The order of the low levels of Li₂H⁵⁺ (isosceles triangle with apex angle 150°, R = 1 bohr)

Two electrons move in the continuum around fixed nuclei: Li(1) and Li(2) are each a distance R from H, at an angle of 150°, where R = 1. In atomic units Ĥ = h₁ + h₂ + 1/r₁₂, with h = −∇²/2 − 3/r_Li(1) − 1/r_H − 3/r_Li(2). Energies omit the nuclear repulsion, 2·3/1 + 9/1.9319 ≈ 10.659. The point group is C2v, with Li(1) at (0, 0.97, −0.04), H at (0, 0, 0.22) and Li(2) at (0, −0.97, −0.04). Levels are numbered 1¹A₁, 2¹A₁, … in each sector. How much of their order can be proved?

Bounds are rounded outwards (lower ones down, upper ones up). Gaps come from the printed numbers.

The states of h below −1.1 are counted by the eigenvalues above 1 of its Birman–Schwinger kernel. Expanding that in 1950 Sturmians, with a bound on the rest, shows that eigenvalue number 32 is at most 0.975, so there are only 31: 13×a₁ + 8×b₂ + 7×b₁ + 3×a₂. Gaussian orbitals |i⟩ approximate those, and 5×a₁ + 3×b₁ + 3×b₂ + a₂ more allow for correlation. Bounds on their residuals prove h ≥ Σ eᵢ|i⟩⟨i| − 1.1(1 − P), where P projects on all 43. These are the main ones used below, with their radius about the centre of charge, their mean inverse distance from each kind of centre (which shows where they sit) and their e:

orbital | √⟨r²⟩ | ⟨1/r_Li(1)⟩ | ⟨1/r_H⟩ | e
1a₁ | 1.00 | 1.66 | 1.23 | −7.333
1b₂ | 1.08 | 1.83 | 1.01 | −6.960
2a₁ | 1.06 | 1.14 | 1.63 | −4.218
1b₁ | 1.38 | 0.76 | 0.90 | −3.556
3a₁ | 1.4 | 0.78 | 0.88 | −3.550
4a₁ | 2.0 | 0.65 | 0.67 | −2.891
2b₂ | 1.7 | 0.73 | 0.70 | −2.717
1a₂ | 1.7 | 0.72 | 0.68 | −2.702
3b₂ | 2.2 | 0.66 | 0.55 | −2.589

Without repulsion a configuration has its bare energy, the sum of its e. A state with an electron outside P is only known to lie above −7.333 − 1.1 = −8.433, a ceiling on every bound from these orbitals. Bazley's projection restores part of the repulsion: by Cauchy–Schwarz, 1/r₁₂ is at least the operator that is (Q r₁₂ Q)⁻¹ on a set Q of configurations and 0 elsewhere, so that replacement lowers every level. Here Q holds all 1849 products, and the true Ĥ in the same space gives upper bounds (22 s). Each gap is relative to the level's distance below the one-electron ion at −7.321.

level | leading configuration (uncertified) | its bare energy | lower | upper | gap
1¹A₁ | (1a₁)² 77% | −7.333 − 7.333 = −14.666 | −13.839 | −13.801 | 0.59%
1³B₂ | 1a₁ 1b₂ over 99% | −7.333 − 6.960 = −14.293 | −13.721 | −13.691 | 0.47%
1¹B₂ | 1a₁ 1b₂ 96% | −7.333 − 6.960 = −14.293 | −12.742 | −12.581 | 3.1%
2¹A₁ | (1b₂)² 74% | −6.960 − 6.960 = −13.920 | −12.606 | −12.451 | 3.0%
1³A₁ | 1a₁ 2a₁ 98% | −7.333 − 4.218 = −11.551 | −10.757 | −10.720 | 1.1%
3¹A₁ | 1a₁ 2a₁ 89% | −7.333 − 4.218 = −11.551 | −10.513 | −10.406 | 3.5%
2³B₂ | 1b₂ 2a₁ 98% | −6.960 − 4.218 = −11.178 | −10.405 | −10.368 | 1.2%
1³B₁ | 1a₁ 1b₁ 97% | −7.333 − 3.556 = −10.889 | −10.224 | −10.203 | 0.73%
2¹B₂ | 1b₂ 2a₁ 86% | −6.960 − 4.218 = −11.178 | −10.212 | −10.111 | 3.6%
2³A₁ | 1a₁ 3a₁ 97% | −7.333 − 3.550 = −10.883 | −10.210 | −10.188 | 0.77%
1¹B₁ | 1a₁ 1b₁ 95% | −7.333 − 3.556 = −10.889 | −10.152 | −10.120 | 1.1%
4¹A₁ | 1a₁ 3a₁ 91% | −7.333 − 3.550 = −10.883 | −10.126 | −10.084 | 1.5%
1¹A₂ | 1b₂ 1b₁ 84% | −6.960 − 3.556 = −10.516 | −9.871 | −9.848 | 0.91%
1³A₂ | 1b₂ 1b₁ 91% | −6.960 − 3.556 = −10.516 | −9.869 | −9.847 | 0.87%
3³B₂ | 1b₂ 3a₁ 90% | −6.960 − 3.550 = −10.510 | −9.856 | −9.833 | 0.92%
3¹B₂ | 1b₂ 3a₁ 77% | −6.960 − 3.550 = −10.510 | −9.839 | −9.800 | 1.6%
3³A₁ | 1a₁ 4a₁ 95% | −7.333 − 2.891 = −10.224 | −9.704 | −9.683 | 0.89%
5¹A₁ | 1a₁ 4a₁ 91% | −7.333 − 2.891 = −10.224 | −9.668 | −9.638 | 1.3%
4¹B₂ | 1a₁ 3b₂ 61% | −7.333 − 2.589 = −9.922 | −9.488 | −9.468 | 0.93%
4³B₂ | 1a₁ 3b₂ 67% | −7.333 − 2.589 = −9.922 | −9.484 | −9.464 | 0.93%
5³B₂ | 1a₁ 2b₂ 87% | −7.333 − 2.717 = −10.050 | −9.403 | −9.370 | 1.6%
2³A₂ | 1a₁ 1a₂ 89% | −7.333 − 2.702 = −10.035 | −9.391 | −9.358 | 1.6%

The same calculation puts every other level at −9.335 or above, so exactly 11·1 + 11·3 = 44 states lie lower, counting each level's spin and spatial degeneracy. The proved order is 1¹A₁ < 1³B₂ < {1¹B₂, 2¹A₁} < 1³A₁ < 3¹A₁ < 2³B₂ < {1³B₁, 2¹B₂, 2³A₁, 1¹B₁, 4¹A₁} < {1¹A₂, 1³A₂, 3³B₂, 3¹B₂} < 3³A₁ < 5¹A₁ < {4¹B₂, 4³B₂} < {5³B₂, 2³A₂}, with chains of overlapping enclosures in braces. Within braces, 1³B₁ and 2³A₁ lie below 1¹B₁ and 4¹A₁; 1¹A₂ and 1³A₂ lie below 3¹B₂. Repulsion puts 4³B₂ below 5³B₂, although 1a₁ 3b₂ starts 0.128 above 1a₁ 2b₂.

Separate Temple–Lehmann bounds with correlated Gaussians narrow 1¹A₁ to [−13.8029335, −13.8028982], 1³B₂ to [−13.6922773, −13.6922542] and 1¹B₂ to [−12.5930690, −12.5930481].

Where one configuration makes up at least half of both a triplet and a singlet of the same symmetry, the best of these enclosures test Hund's rule. The means are those of the pure configuration in each spin:

configuration | levels | ⟨r₁₂⟩ | ⟨1/r₁₂⟩ | singlet − triplet | lower level
1a₁ 1b₂ | 1³B₂, 1¹B₂ | 1.86, 0.744 | 0.583, 1.83 | [1.0991852, 1.0992292] | triplet
1a₁ 2a₁ | 1³A₁, 3¹A₁ | 1.38, 1.26 | 0.839, 1.19 | [0.207, 0.351] | triplet
1b₂ 2a₁ | 2³B₂, 2¹B₂ | 1.51, 1.25 | 0.812, 1.13 | [0.156, 0.294] | triplet
1a₁ 1b₁ | 1³B₁, 1¹B₁ | 1.65, 1.52 | 0.712, 0.840 | [0.051, 0.104] | triplet
1a₁ 3a₁ | 2³A₁, 4¹A₁ | 1.63, 1.51 | 0.719, 0.856 | [0.062, 0.126] | triplet
1b₂ 1b₁ | 1³A₂, 1¹A₂ | 1.64, 1.62 | 0.714, 0.781 | [−0.024, 0.021] | undecided
1b₂ 3a₁ | 3³B₂, 3¹B₂ | 1.64, 1.60 | 0.721, 0.801 | [−0.006, 0.056] | undecided
1a₁ 4a₁ | 3³A₁, 5¹A₁ | 2.06, 2.04 | 0.567, 0.648 | [0.015, 0.066] | triplet
1a₁ 3b₂ | 4³B₂, 4¹B₂ | 2.25, 2.23 | 0.549, 0.626 | [−0.024, 0.016] | undecided